Bounds on the magnetization of the Kondo lattice model on the zigzag ladder at n = 1

Spin-½ electrons move on an infinite one-dimensional lattice. Each site i also has a localized spin ½, labelled i′. The bonds are of two types:
  α (first neighbours): j–(j+1), with t = 1
  β (second neighbours): j–(j+2), with t = −1
Each site has four bonds.

  H = −Σ_bonds t T_ij + Σ_sites J_K S_i·S_i′,

with T_ij = Σ_σ (c†_iσ c_jσ + h.c.), n_i = n_i↑ + n_i↓ and S_i the spin at i. Here J_K = −2. There is n = 1 electron per site. Let m be twice the total Sᶻ per site, and e(m) the lowest energy per site at that m. How large can m be in a ground state, with and without a field term −b m?

Bounds are rounded outwards (lower ones down, upper ones up), the lines' intercepts down and trial values Φ up; a tiny safety margin can shift even round values. Percentages come from the printed numbers, and the percentage of saturation is rounded up.

Lower bounds come from Anderson's argument. In a symmetry-averaged state equivalent terms have equal means, so one cell of H − μ Σ n_i − 2bSᶻ has the same mean as any cluster operator h with the same total coefficient for each type of term. That mean is at least the lowest level of h over all particle numbers. The coefficients are optimized on the sites 0 1 2, and then on 0 1 2 3 4, there with T_ij and S_i·S_j allowed on further pairs, in 9 s a point. Upper bounds are from matrix-product states of bond dimension up to 56. The gap between the two is given relative to the energy 1.209 that the lowest trial state gains over uncorrelated sites, filled at random so as to minimize just the on-site terms. These have energy −0.500.

At m = 1/2, with sites numbered from 1 as listed, the coefficients on three sites, at μ = −1.8 and b = 0.04, round to
  h = −(T_12 + T_23)/2 + T_13 − 2(S_1·S_1′ + S_3·S_3′)/2 + 1.55(n_1 + n_3)/2 + 0.25 n_2 − 0.08(Sᶻ_1 + Sᶻ_3)/2 − 0.08(Sᶻ_1′ + Sᶻ_3′)/2.
With 0, 1, 2, … electrons the lowest levels are about −0.04, −0.54, −0.603, −0.606, −0.606, 1.27, 3.56. The proved minimum gives e ≥ −0.6062 − 1.8 + 0.04 × 0.5 ≥ −2.387. A separate certificate, not shown, has less rounded coefficients, and its own minimum over all particle numbers gives −2.385.

At m = 3/2, the coefficients on three sites, at μ = 0.85 and b = 2.65, round to
  h = −(T_12 + T_23)/2 + T_13 − 1.49(S_1·S_1′ + S_3·S_3′)/2 − 0.51 S_2·S_2′ − 0.48(n_1 + n_3)/2 − 0.37 n_2 − 4.3(Sᶻ_1 + Sᶻ_3)/2 − Sᶻ_2 − 3.94(Sᶻ_1′ + Sᶻ_3′)/2 − 1.36 Sᶻ_2′.
The levels are about −2.65, −5.15, −6.650, −6.655, −6.653, −6.620, −4.35. The proved minimum gives e ≥ −6.6554 + 0.85 + 2.65 × 1.5 ≥ −1.831. A separate certificate with less rounded coefficients gives −1.827.

The table's other lower bounds, including all those on 5 sites, come from separate certificates that are not shown. Unless stated otherwise, what follows uses the better lower bound in each row. Full polarization is m = 2. Each certificate holds at every m, as a line of slope b below e(m).
m | lower bound, 3 sites | lower bound, 5 sites | upper bound | gap | the better bound's line
0 | −2.396 | −1.963 | −1.709 | 21% | −1.963
1/2 | −2.385 | −1.963 | −1.697 | 22% | −1.964 + 0.002m
2/3 | −2.378 | −1.963 | −1.672 | 24% | −1.966 + 0.004m
1 | −2.364 | −1.958 | −1.666 | 24% | −1.988 + 0.03m
4/3 | −2.268 | −1.851 | −1.656 | 16% | −2.902 + 0.788m
3/2 | −1.827 | −1.687 | −1.542 | 12% | −3.453 + 1.177m
The fully polarized state is a single product state, with e(2) = −0.5 exactly.

Without a field, no line may lie above a trial energy at the ground state's m. Here the state with m = 0 reaches −1.709, so m ≤ (−1.709 + 3.453)/1.177 ≤ 1.49. That is 75% of saturation at most. By convexity and spin reversal e(0) is the minimum, so full polarization costs at least −0.500 + 1.709 = 1.209 and at most −0.500 + 1.963 = 1.463 per site. To beat the state with m = 3/2, saturation needs b ≥ (−0.500 + 1.542)/0.5 ≥ 2.084.

In a field, m minimizes e − bm. A line a + sm and a trial value Φ of e − bm then require a + (s − b)m ≤ Φ.
  At b = 0.2 the state with m = 4/3 reaches −1.922, so m ≤ (−1.922 + 3.453)/(1.177 − 0.2) ≤ 1.57.
  At b = 0.5 the state with m = 4/3 reaches −2.322, so m ≥ (−2.322 + 1.964)/(0.002 − 0.5) ≥ 0.71 and m ≤ (−2.322 + 3.453)/(1.177 − 0.5) ≤ 1.68.
  At b = 0.7 the state with m = 3/2 reaches −2.592, so m ≥ (−2.592 + 1.988)/(0.03 − 0.7) ≥ 0.90 and m ≤ (−2.592 + 3.453)/(1.177 − 0.7) ≤ 1.81.
  At b = 0.9 the state with m = 3/2 reaches −2.892, so m ≥ (−2.892 + 1.988)/(0.03 − 0.9) ≥ 1.03.

Convexity also brackets the field that holds a given m between chords (lower limits under 0.01 are left out):
  m = 1/2: b ≤ (−1.656 + 1.963)/(5/6) ≤ 0.37
  m = 2/3: b ≤ (−1.656 + 1.963)/(2/3) ≤ 0.47
  m = 1: b ≤ (−1.542 + 1.958)/0.5 ≤ 0.84
  m = 4/3: b ≤ (−1.542 + 1.851)/(1/6) ≤ 1.86
  m = 3/2: b ≥ (−1.687 + 1.709)/1.5 ≥ 0.01 and b ≤ (−0.500 + 1.687)/0.5 ≤ 2.38